Bounds on the lowest ²Σu⁺ and ⁴Πg levels of C₂⁹⁺ at R = 0.3 bohr

Three electrons move in the continuum around fixed nuclei: C(1) and C(2) are a distance R apart, where R = 0.3. In atomic units Ĥ = h₁ + h₂ + h₃ + 1/r₁₂ + 1/r₁₃ + 1/r₂₃, with h = −∇²/2 − 6/r_C(1) − 6/r_C(2). Energies omit the nuclear repulsion, 36/0.3 = 120. The point group is D∞h, of whose rotations about the z axis only multiples of 45° are used to sort the states. In each of the sectors ²Σu⁺ (transforming like z) and ⁴Πg (transforming like xz), the levels are E₀ ≤ E₁ ≤ …, with each multiplet counted once. Enclose E₀.

Bounds are rounded outwards (lower ones and ρ down, upper ones up). Percentage gaps come from the printed numbers.

The simplest bound unites the centres. With the hydrogen-like g_A = −∇²/2 − 12/r_A, h = (1/2)g_C(1) + (1/2)g_C(2), so dropping the repulsion and filling each g's shells gives at least −162 for doublets (1s² 2s) and −108 for quartets (1s 2s 2p). The states of h below −3.6 are counted by the eigenvalues above 1 of its Birman–Schwinger kernel. Expanding that in 1300 Sturmians, with a bound on the rest, shows that eigenvalue number 31 is at most 0.931, so there are only 30: 6×σg + 4×σu + 4×πu + 2×πg + 2×δg + δu + φu. Gaussian orbitals |i⟩ approximate those, and σu + πg + πu + 2×σg more allow for correlation. Bounds on their residuals prove h ≥ Σ eᵢ|i⟩⟨i| − 3.6(1 − P), where P projects on all 37. These are the main ones used below, with their radius about the centre of charge and their e:

orbital | √⟨r²⟩ | e
1σg | 0.245 | −41.610
1σu | 0.366 | −23.481
1πu | 0.526 | −15.765
2σg | 0.724 | −13.367
2σu | 0.99 | −9.149
1πg | 0.92 | −8.137
1δg | 0.98 | −7.716
2πu | 1.2 | −7.333
3σu | 1.9 | −4.934
4σu | 1.6 | −4.548
3πu | 1.6 | −4.536
4πu | 2.2 | −4.217

Without repulsion a configuration has its bare energy, the sum of its e. Bazley's projection restores part of the repulsion: by Cauchy–Schwarz, 1/r₁₂ is at least the operator that is (Q r₁₂ Q)⁻¹ on a set Q of orbital pairs and 0 elsewhere. One use of it is to split Ĥ into pairs, as half the sum of hᵢ + hⱼ + 2/rᵢⱼ. Each term is then above −60.319 (³Σu⁺) as a triplet and −75.778 (¹Σg⁺) as a singlet. That gives (3/4)(−60.319 − 75.778) ≥ −102.073 for doublets, which have on average 3/2 pairs of each kind, and (3/2)(−60.319) ≥ −90.479 for quartets, whose three pairs are all triplets. With the three projected repulsions kept together, a state with an electron outside P is only known to lie above the other two electrons' bound plus that electron's −3.6. That is a ceiling on the bounds, at −79.442 − 3.6 = −83.042 for doublets and −62.679 − 3.6 = −66.279 for quartets. With all pairs in Q, the sectors with the lowest bounds are:

sector | lowest configuration | bare | configurations | E₀ ≥
²Σu⁺ | (1σg)² 1σu | −41.610 − 41.610 − 23.481 = −106.701 | 949 | −97.554
²Πu | (1σg)² 1πu | −41.610 − 41.610 − 15.765 = −98.985 | 1438 | −91.130
²Σg⁺ | (1σg)² 2σg | −41.610 − 41.610 − 13.367 = −96.587 | 984 | −89.640
²Πg | (1σg)² 1πg | −41.610 − 41.610 − 8.137 = −91.357 | 1378 | −85.157
²Δg | (1σg)² 1δg | −41.610 − 41.610 − 7.716 = −90.936 | 1068 | −84.961
⁴Πg | 1σg 1σu 1πu | −41.610 − 23.481 − 15.765 = −80.856 | 656 | −74.620
⁴Σu⁺ | 1σg 1σu 2σg | −41.610 − 23.481 − 13.367 = −78.458 | 410 | −73.034
⁴Σg⁺ | 1σg 1σu 2σu | −41.610 − 23.481 − 9.149 = −74.240 | 387 | −69.522
⁴Πu | 1σg 1σu 1πg | −41.610 − 23.481 − 8.137 = −73.228 | 657 | −68.451
⁴Δu | 1σg 1σu 1δg | −41.610 − 23.481 − 7.716 = −72.807 | 475 | −68.236

The next bare energies in ²Σu⁺ are (1σg)² 2σu at −92.369, (1σg)² 3σu at −88.154 and (1σg)² 4σu at −87.768. The next bare energies in ⁴Πg are 1σg 1σu 2πu at −72.424, 1σg 1σu 3πu at −69.627 and 1σg 1σu 4πu at −69.308. With Q limited to pairs of the lowest orbitals (36 s in all), the ceiling and the first two levels' bounds are:

orbitals | ²Σu⁺ ceiling | E₀ ≥ | E₁ ≥ | ⁴Πg ceiling | E₀ ≥ | E₁ ≥
2 | −83.552 | −98.712 | −89.102 | −66.548 | −78.714 | −70.282
4 | −83.527 | −98.687 | −89.077 | −66.548 | −75.260 | −70.282
5 | −83.446 | −98.556 | −88.996 | −66.509 | −75.202 | −70.243
7 | −83.429 | −98.427 | −86.786 | −66.470 | −75.152 | −70.204
13 | −83.419 | −98.409 | −86.769 | −66.468 | −75.043 | −68.426
18 | −83.392 | −98.334 | −86.671 | −66.447 | −75.008 | −68.398
30 | −83.379 | −98.317 | −86.657 | −66.443 | −74.979 | −68.338
33 | −83.318 | −98.044 | −86.468 | −66.383 | −74.880 | −68.269
37 | −83.042 | −97.554 | −86.164 | −66.279 | −74.620 | −68.054

For a normalized ψ of K symmetrized correlated Gaussians, λ = ⟨Ĥ⟩ is an upper bound and r = (Ĥ − λ)ψ is the residual. If λ < ρ ≤ E₁, then (Ĥ − E₀)(Ĥ − ρ) ≥ 0, which gives Temple's E₀ ≥ λ − ‖r‖²/(ρ − λ). Even with half its kinetic energy, h is certified to stay above −61. So with T the electrons' kinetic energy and any s > 0, Ĥ + c ≥ (T + s)/2 for c = 183 + s/2. Dividing the product by Ĥ + c discounts the residual's short wavelengths, and gives the weighted bound E₀ ≥ λ − μ(ρ + c)/(ρ − λ) for a certified μ ≥ 2⟨r|(T + s)⁻¹|r⟩. Both norms are rounded up far enough to cover the rounding of λ.

²Σu⁺ has ρ = −86.17, s = 50 and c = 208:

K | λ | ‖r‖² | μ | Temple's bound | weighted bound | seconds
4 | −95.629 | 966 | 2.01 | −197.8 | −121.518 | 0.4
8 | −96.613 | 618 | 0.745 | −155.8 | −105.305 | 0.8
16 | −96.914 | 417 | 0.212 | −135.8 | −99.318 | 2.0
32 | −96.995 | 233 | 0.0612 | −118.6 | −97.684 | 5.7
64 | −97.019 | 117 | 0.00996 | −107.9 | −97.131 | 19
128 | −97.0226 | 56.2 | 0.00190 | −102.21 | −97.0440 | 65
256 | −97.02319 | 22.4 | 0.000312 | −99.09 | −97.02670 | 250

In the last row ρ − λ = 10.85319, so the weighted bound subtracts 0.000312·121.83/10.85319 ≤ 0.00351.

⁴Πg has ρ = −68.06, s = 50 and c = 208 (its Gaussians also reach ⁴Φg, which Bazley's bound puts above −66.279):

K | λ | ‖r‖² | μ | Temple's bound | weighted bound | seconds
2 | −72.601 | 910 | 2.48 | −273.0 | −149.028 | 0.3
4 | −73.502 | 629 | 1.36 | −189.1 | −108.475 | 0.6
8 | −74.220 | 485 | 0.462 | −153.0 | −84.716 | 1.6
16 | −74.411 | 294 | 0.129 | −120.8 | −77.254 | 4.2
32 | −74.463 | 157 | 0.0320 | −99.0 | −75.163 | 12
64 | −74.475 | 70.8 | 0.00646 | −85.6 | −74.616 | 40
128 | −74.4780 | 32.0 | 0.00144 | −79.47 | −74.5094 | 140

In the last row ρ − λ = 6.4180, so the weighted bound subtracts 0.00144·139.94/6.4180 ≤ 0.0314.

Here are the lower bounds together. In brackets is each one's gap to the best upper bound, relative to the ionization energy (the ion's ground energy, from a separate trial function, less this level's upper bound: −79.145 + 97.023 = 17.878 for ²Σu⁺) and the mean electron repulsion (6.173 for ⁴Πg).

method | ²Σu⁺ | ⁴Πg
united centres | −162 (363%) | −108 (543%)
bare | −106.701 (54%) | −80.856 (103%)
pairs | −102.073 (28%) | −90.479 (259%)
Bazley, 37 orbitals | −97.554 (3.0%) | −74.620 (2.3%)
Temple | −99.09 (12%) | −79.47 (81%)
weighted | −97.02670 (0.020%) | −74.5094 (0.51%)
E₀ ∈ | [−97.02670, −97.02319] | [−74.5094, −74.4780]

⁴Πg − ²Σu⁺ is in [22.51379, 22.54870], and the first row whose bound on ⁴Πg proves that order is "bare". Adding 120 for the centres puts ²Σu⁺ above 22.973, at least 73.320 above separated ground-state C⁴⁺ + C⁵⁺ (at most −(6 − 5/16)² − 18 ≤ −50.347, by a screened 1s² trial function). The lowest doublet is ²Σu⁺, as the same methods give ²Πu ≥ −91.130, ²Σg⁺ ≥ −89.640, ²Πg ≥ −85.157 and at least −84.961 in every other sector. The lowest quartet is ⁴Πg, as the same methods give ⁴Σu⁺ ≥ −73.034, ⁴Σg⁺ ≥ −69.522, ⁴Πu ≥ −68.451 and at least −68.236 in every other sector. The last trial functions have these means, which are not bounds (Σ runs over the electrons or their pairs, and equivalent centres are averaged):

state | kinetic energy | r₁₂ | Σ1/rᵢⱼ | Σ1/r_C(1)
²Σu⁺ | 68.771 | 0.420 | 9.359 | 14.596
⁴Πg | 60.237 | 0.582 | 6.173 | 11.741